A particle on a graph of six sites and seven bonds with three leads

A particle hops with amplitude −1 along the bonds 1–2, 2–3, 2–4, 3–4, 3–5, 4–5, 5–6, and along semi-infinite chains: one at site 1 and two at site 3. The graph's sites have energies ε, and the chains' sites 0. Is the bottom of the spectrum, E₀, a bound state below the band edge −2?
  (a) ε = (0, 0, 0, 0, 0, 0)
  (b) ε = (0, 2, 1, 0, 2, 0)
  (c) ε = (1, 0, 1, 1, 0, 0)
  (d) ε = (1, 0, 1, 2, 1, 2)

Bounds are rounded outwards (lower ones down, upper ones up). Percentages come from the rounded numbers as printed.

(a) No hopping is positive, so for any positive ψ, H minus the ratios Hψ/ψ is a sum of squares. The least ratio is therefore a lower bound, even if ψ is not normalizable. Let ψ change by a factor x with each step out along a chain, where the ratio is then −x − 1/x. With x = 2/5 and ψ = (3, 7, 10, 8, 7, 3), Hψ on the graph is
  −7 − 6/5 = −41/5, −3 − 10 − 8 = −21, −7 − 8 − 7 − 8 = −30, −7 − 10 − 7 = −24, −10 − 8 − 3 = −21, −7
The least ratio is −3 there and −29/10 outside, so E₀ ≥ −3.

For an upper bound, take x = 2/5 and ψ = (2, 6, 9, 7, 6, 2). A chain at site i has the amplitudes ψᵢx, ψᵢx², …, which add ψᵢ²x²/(1 − x²) to the squared norm and −2ψᵢ²x/(1 − x²) to the energy. Over the chains Σψᵢ² = 166, so ⟨H⟩ = [−2(12 + 54 + 42 + 63 + 54 + 42 + 12) − 166·(20/21)]/[210 + 166·(4/21)] = −7519/2537 ≤ −2.9637. As that is below −2, the particle binds.

Hence −3 ≤ E₀ ≤ −2.9637, a gap of 3.8% of the trial state's binding energy (2.9637 − 2 = 0.9637). Numerically (uncertified) E₀ ≈ −2.9662, so the lower bound has 93% of the slack.

(b) With x = 5/8 and ψ = (5, 8, 15, 14, 8, 4), Hψ is
  −8 − 25/8 = −89/8, 16 − 5 − 15 − 14 = −18, 15 − 8 − 14 − 8 − 75/4 = −135/4, −8 − 15 − 8 = −31, 16 − 15 − 14 − 4 = −17, −8
The least ratio is −9/4 there and −89/40 outside, so E₀ ≥ −9/4 = −2.25.

For an upper bound, take x = 5/8 and ψ = (3, 4, 8, 7, 4, 2). Over the chains Σψᵢ² = 137, so ⟨H⟩ = [−2(12 + 32 + 28 + 56 + 32 + 28 + 8) + 32 + 64 + 32 − 137·(80/39)]/[158 + 137·(25/39)] ≤ −2.2171. As that is below −2, the particle binds.

Hence −2.25 ≤ E₀ ≤ −2.2171, a gap of 15% of the trial state's binding energy (2.2171 − 2 = 0.2171). Numerically E₀ ≈ −2.2204, so the lower bound has 90% of the slack.

(c) With x = 1/2 and ψ = (4, 12, 14, 11, 12, 5), Hψ is
  4 − 12 − 2 = −10, −4 − 14 − 11 = −29, 14 − 12 − 11 − 12 − 14 = −35, 11 − 12 − 14 − 12 = −27, −14 − 11 − 5 = −30, −12
The least ratio is −5/2 there and −5/2 outside, so E₀ ≥ −5/2 = −2.5.

For an upper bound, take x = 1/2 and ψ = (2, 7, 8, 6, 7, 3). Over the chains Σψᵢ² = 132, so ⟨H⟩ = [−2(14 + 56 + 42 + 48 + 56 + 42 + 21) + 4 + 64 + 36 − 132·(4/3)]/[211 + 132·(1/3)] = −42/17 ≤ −2.4705. As that is below −2, the particle binds.

Hence −2.5 ≤ E₀ ≤ −2.4705, a gap of 6.3% of the trial state's binding energy (2.4705 − 2 = 0.4705). Numerically E₀ ≈ −2.4750, so the lower bound has 85% of the slack.

(d) With x = 5/8 and ψ = (10, 26, 30, 17, 16, 4), Hψ is
  10 − 26 − 25/4 = −89/4, −10 − 30 − 17 = −57, 30 − 26 − 17 − 16 − 75/2 = −133/2, 34 − 26 − 30 − 16 = −38, 16 − 30 − 17 − 4 = −35, 8 − 16 = −8
The least ratio is −38/17 there and −89/40 outside, so E₀ ≥ −38/17 ≥ −2.2353.

For an upper bound, take x = 2/3 and ψ = (2, 6, 7, 4, 4, 1). Over the chains Σψᵢ² = 102, so ⟨H⟩ = [−2(12 + 42 + 24 + 28 + 28 + 16 + 4) + 4 + 49 + 32 + 16 + 2 − 102·(12/5)]/[122 + 102·(4/5)] = −2249/1018 ≤ −2.2092. As that is below −2, the particle binds.

Hence −2.2353 ≤ E₀ ≤ −2.2092, a gap of 12% of the trial state's binding energy (2.2092 − 2 = 0.2092). Numerically E₀ ≈ −2.2137, so the lower bound has 83% of the slack.